Quantum Max Cut on a graph with 7 vertices and 12 edges

On 7 qubits, hᵢⱼ = (1 − SWAPᵢⱼ)/2 projects on a singlet. Bound the top eigenvalue λ of Σ hᵢⱼ over the 12 edges 1–2, 1–4, 2–3, 2–5, 2–6, 3–4, 3–6, 4–5, 4–6, 5–6, 5–7, 6–7.

Bounds are rounded outwards (lower ones down, upper ones up). Percentages come from the printed bounds, and the share of λ that the matching achieves is rounded down.

Any state's score bounds λ from below. A maximum cut, {1,3,5,6} | {2,4,7}, misses 3–6, 5–6, and scores 10/2 as a product state. Singlets on the matching 2–6, 3–4, 5–7 leave 1/4 on the other edges, and score 3 + 9/4 = 5.25.

From above, a star of d edges has Σh ≤ (d+1)/2, so the positive parts of 2⟨h⟩ − 1 form a fractional matching. Its dual, yᵢ + yⱼ ≥ 1 with y = 1/2 on every vertex, gives λ ≤ (12 + 3.5)/2 = 7.75.

Squares of Hermitian operators are nonnegative, and expand by h² = h and {hᵢⱼ, hᵢₖ} = (hᵢⱼ + hᵢₖ − hⱼₖ)/2. Images are under (2 4).
  (4 − 2(h₁₂ + h₂₅) − (h₂₃ + h₂₆))² = 16 − 8(h₁₂ + h₂₅) − 4.5(h₂₃ + h₂₆) − (h₁₃ + h₁₆ + h₃₅ + h₅₆) − 2h₁₅ − 0.5h₃₆, weight 12, 2 images
  (3 − 2(h₂₃ + h₂₆ + h₃₆))² = 9 − 6(h₂₃ + h₂₆ + h₃₆), weight 7, 2 images
  (3 − 2(h₅₆ + h₅₇ + h₆₇))² = 9 − 6(h₅₆ + h₅₇ + h₆₇), weight 16
The weighted sum is ≥ 0, with constant 2×12×16 + 2×7×9 + 16×9 = 654. Dropping non-edges, each coefficient of −h should reach 96:
  1–2, 1–4: 12×8 = 96
  2–3, 3–4: 12×4.5 + 7×6 = 96
  2–5, 4–5: 12×8 = 96
  2–6, 4–6: 12×4.5 + 7×6 = 96
  3–6: 2×12×0.5 + 2×7×6 = 96
  5–6: 2×12×1 + 16×6 = 120
  5–7: 16×6 = 96
  6–7: 16×6 = 96
So λ ≤ 654/96 = 6.8125.

Diagonalization certifies 6.45486 ≤ λ ≤ 6.45487. Measured from the lower end, the stars are 20% off and these squares 5.5%. At level k of a hierarchy, a semidefinite program finds the best sum of squares of degree-k polynomials in Paulis or swaps:
  Pauli level 1 (16 moments): λ ≤ 9.0474, 40% off
  swap level 1 (81 moments): λ ≤ 6.4917, 0.57% off
  Pauli level 2 (81 moments): λ ≤ 6.4641, 0.14% off
  swap level 2 (141 moments, 0.7 s): λ ≤ 6.45487, <0.001% off

Uncertified ⟨h⟩ at swap level 1 (in brackets, the top eigenstate), for one edge of each symmetry class: 0.69 (0.67) on 1–2, 0.54 (0.58) on 2–3, 0.64 (0.63) on 2–5, 0.49 (0.51) on 2–6, 0.28 (0.18) on 3–6, 0.09 (0.05) on 5–6, 0.56 (0.58) on 5–7, 0.84 (0.85) on 6–7. The relaxation puts 7.539 on the 21 pairs within {1…7}, where a total spin ≥ 1/2 allows (7 − 1)(7 + 3)/8 = 7.5. That constraint alone gives 6.4847, closing 19% of the gap.

Total spin 7/2 scores 0. For each lower total spin S, the top eigenvalue, and its bound from swap level 1 with ⟨hS²⟩ = S(S+1)⟨h⟩ imposed:
  S = 5/2, irrep [6,1], dimension 7 − 1 = 6: 3.192; bound 3.193
  S = 3/2, irrep [5,2], dimension 21 − 7 = 14: 5.349; bound 5.354
  S = 1/2, irrep [4,3], dimension 35 − 21 = 14: 6.455; bound 6.461
Only S = 1/2 has a bound reaching λ.

By the printed squares alone, the matching achieves 5.25/6.8125 ≥ 77.0% of λ.